Bose–Hubbard model on the sodalite net at fixed chemical potential: moment bootstrap

Each site of the infinite sodalite net (the corners and edges of space-filling truncated octahedra) holds any number of bosons, n = b†b. A site has 4 neighbours.
H = −Σ_⟨ij⟩ (b_i†b_j + h.c.) + 10 Σ n_i(n_i − 1) − 4 Σ n_i.
Bound e, the lowest energy per site over all particle numbers.

Bounds and proved ranges are rounded outwards (lower ends down, upper ends up). Gaps come from the rounded bounds.

For a first lower bound, dropping (b_i − b_j)†(b_i − b_j) ≥ 0 from every bond leaves 10n(n − 1) − 8n on each site. For n = 0, 1, 2, … this convex function starts 0, −8, 4, 36, so e ≥ −8.

Trial states give the upper bounds −4.241 from a mean-field product with ⟨n⟩ = 0.89 and |⟨b⟩| = 0.56; −4.337 from a product of clusters of 4 sites. A pair gas starts from n = 1 everywhere, with energy −4. Exciting a bond to the normalized first-order correction to its two sites costs Δ = 20, with matrix element τ = 2. Let ψ be the square root of a distribution that excites disjoint bonds with weight y² each, y = 0.094. As ψ ≥ 0 and no off-diagonal element of H is positive, other hops can be dropped, and a bond that is excited with probability w adds at most w(Δ − 2τ/y). The monomer–dimer recursion gives w ≥ 0.008326. With 2 bonds per site that adds at most −0.375, so e ≤ −4.375.

The bootstrap works with the moments of a large periodic lattice's ground state, which stays a ground state when averaged over the space group, complex conjugation and the global phase. Let 1 be a neighbour of site 0, and average over the choices. Then
e = −4⟨n⟩ + 10⟨b†²b²⟩ − 4⟨b₀†b₁⟩.
Minimizing this under constraints that the ground state obeys gives a lower bound. For any operators O, the matrix ⟨O†O′⟩ is positive (positivity), and ⟨[H, O]⟩ = 0 (stationarity). As no O can lower the energy, the matrix G(O, O′) = ½⟨O†[H, O′] + O′†[H, O]⟩ is positive too (stability). For example,
G(b, b) = 4⟨n⟩ − 20⟨b†²b²⟩ + 4⟨b₀†b₁⟩
G(b†, b†) = −4 + 36⟨n⟩ + 20⟨b†²b²⟩ − 4⟨b₀†b₁⟩
G(n, n) = 4⟨b₀†b₁⟩
G(b², b²) = −12⟨b†²b²⟩ − 40⟨b†³b³⟩ + 8⟨b₀†²b₀b₁⟩
G(b†b², b†b²) = −16⟨b†²b²⟩ − 56⟨b†³b³⟩ − 20⟨b†⁴b⁴⟩ + 8⟨b₀†²b₀b₁⟩ + 4⟨b₀†³b₀²b₁⟩
G(b†², b†²) = 24 + 288⟨n⟩ + 252⟨b†²b²⟩ + 40⟨b†³b³⟩ − 16⟨b₀†b₁⟩ − 8⟨b₀†²b₀b₁⟩
G(b, b†b²) = −16⟨b†²b²⟩ − 20⟨b†³b³⟩ + 4⟨b₀†²b₀b₁⟩

The first rung is positivity for the operators 1, b₀², b₀³, and b, b† and n on site 0 and its 4 neighbours. Later rungs add stationarity and stability, which grow with the moments in use, and these groups of operators with their adjoints (not counting any that the first rung has):
hops (8 operators): b_i†b_j, n_j on bonds at site 0
far (20 operators): b within two steps
two-step (32 operators): b_i†b_k for two-step paths that contain site 0
cubics (42 operators): b_i, n_i b_i, n_i b_j, b_i†b_j² on the hops' bonds
pairs (17 operators): b_i², b_i b_j there
quartics (25 operators): b_i†²b_i², b_i†²b_i b_j, n_i n_j there
integers: ⟨O†(n₀ − m)(n₀ − m − 1)O′⟩ is positive, for m = 0…3 and O of degree 2 or less
Each dual certificate is checked in interval arithmetic. Its residual is controlled by a priori bounds ⟨b†ᵏbᵏ⟩ ≤ 1.4, 0.57, 0.21, 0.11, … for k = 1, 2, …, which follow from G(bᵏ, bᵏ) ≥ 0.

Each row keeps the earlier constraints. Where there was a choice, the first column shows the gap that each candidate would leave, and the best was taken. Gaps to −4.375 are relative to the size of the best trial state's retained hopping energy, which is 0.709.
gap if added | added | moments | largest matrix | e ≥ | gap | seconds (other candidates excluded)
– | first rung | 9 | 6 | −8.001 | 511% | 0.04
– | stationarity and stability | 15 | 6 | −8.001 | 511% | 0.03
hops 156%, far 511%, two-step 321%, cubics 80%, pairs 511%, quartics 509%, integers 511% | cubics | 57 | 26 | −4.940 | 80% | 0.07
hops 73%, far 69%, two-step 74%, pairs 69%, quartics 74%, integers 62% | integers | 87 | 26 | −4.816 | 62% | 0.1
hops 61%, far 48%, two-step 60%, pairs 61%, quartics 61% | far | 135 | 36 | −4.713 | 48% | 0.2
hops 47%, two-step 47%, pairs 46%, quartics 46% | quartics | 164 | 36 | −4.703 | 46% | 0.3
hops 42%, two-step 44%, pairs 45% | hops | 466 | 39 | −4.674 | 42% | 1
two-step 38%, pairs 42% | two-step | 519 | 71 | −4.642 | 38% | 2
– | pairs | 519 | 71 | −4.640 | 37% | 2
The last rung has 55 stationarity equations. Its gap is 82% without stability, 46%* without quartics, 43% without hops, 42% without cubics, 42% without two-step, 40% without far, 39% without integers, 39% without stationarity and 38% without pairs. An asterisk means that the solver stalled short of the optimum, and the entry is the best that was certified with those constraints or some of them.

Some optimal moments of the first and last rungs follow. They are uncertified, and quantities at an optimum use their unrounded values. Extremizing a moment on the last rung, with the energy held below the best trial state's, proves a range for it. A dash marks a first-rung moment that isn't in e.
moment | first rung | last rung | proved range
⟨n⟩ | 1.00 | 0.94 | 0.80 to 1.02
⟨b†²b²⟩ | 0.000 | 0.071 | 0.028 to 0.095
⟨b₀†b₁⟩ | 1.00 | 0.40 | 0.17 to 0.46
⟨n₀n₁⟩ | – | 0.85 | 0.59 to 1.02
⟨b†³b³⟩ | – | 0.0017 | 0.0000 to 0.0029
At the last optimum, G(b, b†b²)² ≤ G(b, b) G(b†b², b†b²) reads 0.452² ≤ 3.93 × 0.235. The bounds leave open whether the density is exactly 1. Maximizing e under the same constraints, with no trial state, gives e ≤ −4.028. In all, −4.640 ≤ e ≤ −4.375. Fitted to the last rung's moments, the operator A ≈ b₀ + 6.6n₀b₀ − 0.68 Σ_j b_j + 0.011n₀ Σ_j b_j − 0.42 Σ_j n_j b_j has ⟨A†A⟩ = 0.021 before rounding, against 0.94 for its first term alone, so its square is a nearly tight constraint.

With stationarity, stability, cubics, integers and far added, at other chemical potentials:
coefficient of Σ n | e ≥ | trial state's e | ⟨n⟩
1 | −0.96 | −0.75 | 0.34 to 0.68
−9 | −9.69 | −9.37 | 0.95 to 1.12
−14 | −15.45 | −14.62 | 1.01 to 1.47